Weighted cluster bounds for the periodic Anderson model on the simple hexagonal lattice at n = 8/5

Spin-½ electrons move on an infinite three-dimensional lattice. Each site i also has a second orbital, labelled i′. The bond vectors, in the lattice basis, are of two types:
  α: (1,0,0), (0,1,0), (1,1,0)
  β (between layers): (0,0,1)
Each site has eight bonds.

  H = −Σ_bonds t T_ij + Σ_sites [U₂ d_i′ + ε′ n_i′ − v T_ii′],

with T_ij = Σ_σ (c†_iσ c_jσ + h.c.), n_i = n_i↑ + n_i↓ and d_i = n_i↑ n_i↓. Here t = 1, U₂ = 6, ε′ = −3 and v = 1. There are n = 8/5 electrons per site, and e is the ground-state energy per site. How well do clusters of 2 to 4 sites, and stars, bound e from below?

Bounds are rounded outwards (lower ones down, upper ones up), and levels are rounded down unless marked “about”. Unless stated otherwise, gaps and percentages come from the printed numbers.

Single bonds. Sharing each site's terms equally among its bonds writes H − μ Σ (n_i + n_i′), with μ = −2.8, as a sum of two-site operators h.
  α, 3 per cell: h = −T_12 − 0.125(T_11′ + T_22′) + 0.75(d_1′ + d_2′) − 0.025(n_1′ + n_2′) + 0.35(n_1 + n_2). With N = 0 to 8 electrons the lowest levels are 0, −0.3375 − 0.0625√29 ≥ −0.6741, −1.3479, −1.3779, −1.3738, −0.6779, 0.0521, 1.7625 − 0.0625√29 ≥ 1.4259 and 2.8.
  β, 1 per cell: the same h as α.
A cell has ⟨Σ (n_i + n_i′)⟩ = 1.6, so e ≥ 3 × (−1.3779) − 1.3779 − 2.8 × 1.6 = −9.9916.

Stars. Give each site its own terms, with μ = −1.2, and half of each of its bonds. Its neighbours then enter through a single orbital 2, with hopping ½√(Σt²).
  Σt² = 8 × 1², so h = −√2 T_12 − T_11′ + 6 d_1′ − 1.8 n_1′ + 1.2 n_1, with lowest levels 0, −2.2012, −3.4091, −3.9160, −2.3773, 0.2556 and 4.8 for N = 0 to 6.
So e ≥ −3.9160 − 1.2 × 1.6 = −5.8360.

Upper bounds come from trial states. Uncorrelated sites, filled at random so as to minimize just the on-site terms, have energy about −3.7211. A Hartree–Fock state in a doubled cell (local spins up to 0.47 per orbital, hardly any net spin) gives e ≤ −5.3592. Separate rods holding 1/2 of the bonds, in matrix-product states of bond dimension 50, give e ≤ −4.8835. A gap is the distance from a lower bound to −5.3592, relative to the energy −3.7211 + 5.3592 = 1.6381 gained over the uncorrelated sites.

Anderson's clusters. Averaging a ground state over the lattice's symmetries keeps its energy and gives equivalent terms equal means. So if a cluster operator h has the same total coefficient, for each type of term, as one cell of H − μ Σ (n_i + n_i′), then e − 1.6μ = ⟨h⟩, which is at least the lowest level λ of h over all sectors of particle number and Sᶻ. Each bound has its own best μ, and a cluster's means refer to a mixture of the lowest states of h with the right density. The table gives the lower bound on e when each total is shared equally, and when the shares are optimized. Sites are named by position, so 100 is the site at (1,0,0).
row | sites | shape | bonds | largest sector | equal weights | optimized | gap | seconds
(a) | 000 001 010 | path | 1α 1β | 400 | −9.2964 | −8.6062 | 198% | 0.8
(b) | 000 001 010 011 | 4-ring | 2α 2β | 4900 | −8.1508 | −8.1508 | 170% | 2
(c) | 000 001 010 110 | triangle, one dangling site | 3α 1β | 4900 | −7.7244 | −7.4894 | 130% | 10
No row reaches the star bound.

Number the sites as listed, from 1. Row (a) has bonds α 13, β 12. In its certificate, at μ = −2.78, h is the sum over rows of the coefficient times the average of the operators.
operators | equal share | mean at equal shares (uncertified) | optimized coefficient, rounded
T_ii′, total −1:
  T_11′ | 1/3 | 0.20 | −0.76
  T_22′ | 1/3 | 0.55 | −0.01
  T_33′ | 1/3 | 0.26 | −0.23
d_i′, total 6:
  d_1′ | 1/3 | 0.003 | 5.47
  d_2′ | 1/3 | 0.001 | 0
  d_3′ | 1/3 | 0.003 | 0.53
n_i′, total −0.22:
  n_1′ | 1/3 | 0.90 | −0.19
  n_2′ | 1/3 | 0.91 | 0
  n_3′ | 1/3 | 0.90 | −0.03
n_i, total 2.78:
  n_1 | 1/3 | 1.00 | 1.73
  n_2 | 1/3 | 0.19 | −0.08
  n_3 | 1/3 | 0.91 | 1.13
The terms that leave no choice add −3 T_13 − T_12.
With 0, 1, 2, … electrons the lowest levels are about 0.00, −2.00, −4.00, −4.08, −4.156, −4.159, −4.158, −4.134, −3.94, −3.41, 0.64, 5.50, 11.12. The proved minimum gives e ≥ −4.1595 − 2.78 × 1.6 = −8.6075. A separate certificate, not shown, has less rounded coefficients, and its own minimum over all particle numbers gives −8.6062. Equal weights let ⟨n_1⟩ exceed ⟨n_2⟩ by 0.81, and the optimum brings both to about 0.85.

Reweighting (a) gains 0.6902, or 18% of its gap at equal weights. By the unrounded bounds of separate runs, reweighting only n_i′ with n_i gives 67% of that gain, only T_ii′ gives 4% and only d_i′ gives under 1%. Reweighting all but n_i′ with n_i gives 6%, all but T_ii′ gives 68% and all but d_i′ gives 97%.

The gap 3.2470 of (a) splits among the terms of H by the difference of their uncertified means:
term | coefficient per site | mean in the bound | in the best trial state | part of the gap
T_ii′ | −1 | 0.48491 | 0.46016 | 0.0248
T_ij on α bonds | −3 | 1.66750 | 0.57637 | 3.2734
T_ij on β bonds | −1 | 0.89224 | 0.34491 | 0.5473
d_i′ | 6 | 0.00392 | 0.01042 | 0.0390
n_i′ | −3 | 0.75002 | 0.96252 | −0.6375

Result: −5.8360 ≤ e ≤ −5.3592, a gap of 29%. The lower bound comes from the stars, as worked above.